Partition function of an Ising antiferromagnet on a sawtooth ring of 7 triangles

Spins σ = ±1 on sites a to n have H = −ΣJσσ′ over 21 bonds.
J = −1: ab, ac, am, an, bc, cd, ce, de, ef, eg, fg, gh, gi, hi, ij, ik, jk, kl, km, lm, mn
Bound ln Z at kT = 1.

Bounds are rounded outwards (lower ones down, upper ones up), and the gaps between them come from the printed numbers.

As a trial state, keep only the tree ac, an, bc, ce, de, ef, gh, gi, ij, ik, km, lm, mn. Correlations multiply along it, with t = tanh(1) = 0.7616, so the other bonds' J⟨σσ⟩ are: ab via c, −t²; am via n, −t²; cd via e, −t²; eg via canmki, t⁷; fg via ecanmki, −t⁸; hi via g, −t²; jk via i, −t²; kl via m, −t². Gibbs–Bogoliubov adds (−6t² + t⁷ − t⁸)/T to 14 ln 2 + 13 ln cosh(1), so ln Z ≥ 11.898. Retuning the tree's correlations gives 13.075, with gh moving most, to −0.47.

If a random tree contains each bond with probability ρ, then H is the mean of tree models with couplings J/ρ, and convexity bounds ln Z from above. With the two trees
ab, ac, am, an, cd, de, ef, gh, hi, ij, ik, kl, km
an, bc, ce, de, eg, fg, gh, gi, ij, jk, km, lm, mn
equally likely, ln Z ≤ 14 ln 2 + 8 ln cosh(2) + 5 ln cosh(1) ≤ 22.473. Over all 10,206 spanning trees, ρ is the effective resistance: 4/7 on ac, am, ce, eg, gi, ik, km; 9/14 on ab, an, bc, cd, de, ef, fg, gh, hi, ij, jk, kl, lm, mn. That gives 22.205.

Any n sites can hold Σρ ≤ n − 1, and within that limit the best ρ evens out |J|/ρ. The densest part is the whole graph, with Σ|J| = 21 for 13 tree bonds. So ln Z ≤ 14 ln 2 + 13 ln cosh(21/13) ≤ 22.198, whatever the signs.

Splitting Z by the relative signs of some spins merges them into one, which feels the sum of their fields. Each line bounds one branch's ln Z with its own best ρ, after any constant ΣJσσ′/T among the merged spins.
a = b: field −2c − m − n; −1 + 13 ln 2 + ln cosh(2) + 11 ln cosh(18/11) ≤ 20.1206
a = −b: field −m − n; 1 + 13 ln 2 + 12 ln cosh(3/2) ≤ 20.2762
a = b = n: field −2c − 2m; −2 + 12 ln 2 + 2 ln cosh(2) + 9 ln cosh(5/3) ≤ 18.0450
a = b = −n: field −2c; 12 ln 2 + ln cosh(2) + 10 ln cosh(3/2) ≤ 18.1972
a = −b = n: field −2m; 12 ln 2 + ln cosh(2) + 10 ln cosh(3/2) ≤ 18.1972
a = −b = −n: field 0; 2 + 12 ln 2 + 10 ln cosh(3/2) ≤ 18.8722
a = b = n = c: field −d − e − 2m; −4 + 11 ln 2 + ln cosh(2) + 9 ln cosh(5/3) ≤ 14.0268
a = b = n = −c: field d + e − 2m; 11 ln 2 + ln cosh(2) + 9 ln cosh(5/3) ≤ 18.0268
a = b = −n = c: field −d − e; −2 + 11 ln 2 + 10 ln cosh(3/2) ≤ 14.1791
a = b = −n = −c: field d + e; 2 + 11 ln 2 + 10 ln cosh(3/2) ≤ 18.1791
a = −b = n = c: field −d − e − 2m; 11 ln 2 + ln cosh(2) + 9 ln cosh(5/3) ≤ 18.0268
a = −b = n = −c: field d + e − 2m; 11 ln 2 + ln cosh(2) + 9 ln cosh(5/3) ≤ 18.0268
a = −b = −n = c: field −d − e; 2 + 11 ln 2 + 10 ln cosh(3/2) ≤ 18.1791
a = −b = −n = −c: field d + e; 2 + 11 ln 2 + 10 ln cosh(3/2) ≤ 18.1791
The table sums Z over these branches and those of further splits, giving each its own retuned tree for the lower bound. The spins are picked greedily for the upper bound, in an untimed search. Gaps are relative to ln Z − 14 ln 2, which by enumeration is 5.029.
spins merged | ln Z ≥ | ln Z ≤ | gap | time
ab | 13.340 | 20.895 | 150% | 0.1 s
abn | 13.582 | 19.771 | 123% | 0.2 s
abnc | 13.572 | 19.904 | 126% | 0.3 s
abncd | 13.814 | 18.779 | 99% | 0.6 s
abncde | 13.813 | 18.914 | 101% | 1 s
abncdef | 14.053 | 17.789 | 74% | 2 s
abncdefg | 14.073 | 17.926 | 77% | 4 s

Of seven rings of 3 bonds, all are frustrated. Enumeration gives the levels −7 (×2186), −3 (×5110), 1 (×5082), 5 (×2870), … and ln Z = 14.733. Bethe's choice ρ = 1 gives 18.813, which the bounds already show to be too high. At other temperatures, without branching, ln Z is bounded as follows.
T | tree ≥ | exact | reweighted ≤
4 | 10.03 | 10.25 | 10.74
2 | 10.81 | 11.50 | 13.56
1/2 | 19.01 | 21.69 | 42.72
1/4 | 32.85 | 35.69 | 84.70